Hydrogen in a hard sphere with a rhombic field and an electric field

In atomic units and without spin, H = ½p² − 1/r + 0.9(x² − y²) + z in the continuum ball r < 2, with ψ = 0 at its wall. Enclose E, the lowest level with L_z ≡ 1 mod 2 and even parity in y. Levels are counted within that sector.

Bounds are rounded outwards (lower ones and floors down, upper ones up). Gaps come from the printed numbers.

Split off U = 0.9(x² − y²) + z, which is at least −3.6 − 2 = −5.6 in the ball. The rest separates, and local energies bound its first levels:
level | orbital (m) | at least | with U = −5.6
1 | 2p (1) | 1.576 | −4.024
2 | 3d (1) | 3.327 | −2.273
3 | 4f (1) | 5.342 | −0.258
4 | 4f (3) | 5.342 | −0.258
5 | 3p (1) | 6.269 | 0.669
6 | 5g (1) | 7.646 | 2.046
7 | 5g (3) | 7.646 | 2.046
8 | 4d (1) | 9.314 | 3.714
9 | 6h (1) | 10.245 | 4.645
10 | 6h (3) | 10.245 | 4.645
11 | 6h (5) | 10.245 | 4.645
12 | 5f (1) | 12.631 | 7.031

Try f = r(2 − r)Y(1, 1), where Y(ℓ, m) are normalized spherical harmonics with Condon–Shortley signs, taken real and going as cos mφ.
  (x² − y²)Y(1, 1) = r²[(2/5)Y(1, 1) + (√210/35)Y(3, 3) − (√14/35)Y(3, 1)], and ⟨r²⟩ = 5/3.
  zY(1, 1) = r[(√5/5)Y(2, 1)], and ⟨r⟩ = 5/4.
With ⟨½p²⟩ = 21/8 and ⟨1/r⟩ = 7/8, E ≤ 2.625 − 0.875 + 0.6 ≤ 2.350, and the variance is 3.703. Temple's bound E ≥ ⟨H⟩ − variance/(ρ − ⟨H⟩) needs a floor ρ under level 2 but above ⟨H⟩, and −2.273 is too low.

To raise it, replace U by sU − 5.6(1 − s), so that every level rises with s. A floor ρ for one level then stays valid at larger s. There, each negative root of (H − ρ)v = μ(H − ρ)²v in a basis gives a floor ρ + 1/μ for one of the levels below (Lehmann). With 308 polynomials, and each s chosen beforehand from their Ritz values:
s | floor used | new floors, from level 1 | seconds, given the matrices
0.35 | 7.031 for level 12 | −1.921, −0.175, 1.619, 1.894, 2.818, 3.918, 4.241, 5.810, 6.467, 6.623, 6.873 | 0.04
0.4 | 6.467 for level 9 | −1.626, 0.122, 1.883, 2.198, 3.126, 4.183, 4.553, 6.109 | 0.03
0.6 | 6.109 for level 8 | −0.460, 1.304, 2.928, 3.409, 4.363, 5.240, 5.796 | 0.03
0.65 | 5.796 for level 7 | −0.172, 1.598, 3.187, 3.710, 4.672, 5.503 | 0.03
0.75 | 5.503 for level 6 | 0.400, 2.183, 3.702, 4.310, 5.290 | 0.03
0.9 | 5.290 for level 5 | 1.248, 3.056, 4.471, 5.206 | 0.03
1 | 5.206 for level 4 | 1.806, 3.633, 4.980 | 0.03
With ρ = 3.633 as the floor for level 2, the single function f gives about 2.3500 − 3.703/1.283, so E ≥ −0.6. Three orthogonal functions, each normalized, do better:
function | row of H | row of H² | coefficient
r(2 − r)Y(1, 1) | 2.3500, 1.2471, 0.6865 | 9.226, 19.746, 6.769 | 15
r(2 − r)(r − 5/4)Y(1, 1) | 1.2471, 7.6195, 0.5318 | 19.746, 96.246, 10.635 | −3
r³(2 − r)Y(3, 3) | 0.6865, 0.5318, 6.1875 | 6.769, 10.635, 64.521 | −1
That mixture has ⟨H⟩ ≈ 473.8698/235 ≈ 2.0165, ⟨H²⟩ ≈ 1090.185/235 ≈ 4.639 and variance 0.573, so 1.66 ≤ E ≤ 2.02.

Lehmann's lower bound is Temple's for the best mixture. Here it and Ritz's upper bound use polynomials in r, x, y and z that vanish at the wall, and Δ ≈ 1.83 is the distance to level 2.
degree | functions | Lehmann from 3.633 | Ritz | gap/Δ | seconds, given the matrices
2 | 1 | −0.6 | 2.4 | 1.6 | 0.003
3 | 3 | 1.64 | 1.96 | 0.17 | 0.003
4 | 7 | 1.69 | 1.85 | 0.087 | 0.004
5 | 13 | 1.795 | 1.812 | 0.0093 | 0.004
6 | 22 | 1.8004 | 1.8077 | 0.0040 | 0.004
8 | 50 | 1.80675 | 1.80690 | 8.2e-5 | 0.006
10 | 95 | 1.8068880 | 1.8068891 | 6.0e-7 | 0.008
The first floor, −2.273, is below E itself.

The best function has ⟨x² − y²⟩ ≈ 0.308 (f has 0.667) and ⟨z⟩ ≈ −0.315 (f has 0), and its largest weights are 0.8867 on Y(1, 1), 0.0818 on Y(2, 1), 0.0245 on Y(3, 3), 0.0051 on Y(3, 1) and 0.0014 on Y(4, 3) (uncertified).

Scaling the applied fields:
factor | steps in s | level 2's floor before | after | lower | upper
0.1 | 1 | 2.767 | 3.370 | 1.62388 | 1.62389
0.3 | 1 | 1.647 | 3.447 | 1.70306 | 1.70307
0.7 | 5 | −0.593 | 3.571 | 1.79487 | 1.79488
1 | 7 | −2.273 | 3.633 | 1.80688 | 1.80689
1.3 | 8 | −3.953 | 2.555 | 1.77303 | 1.77304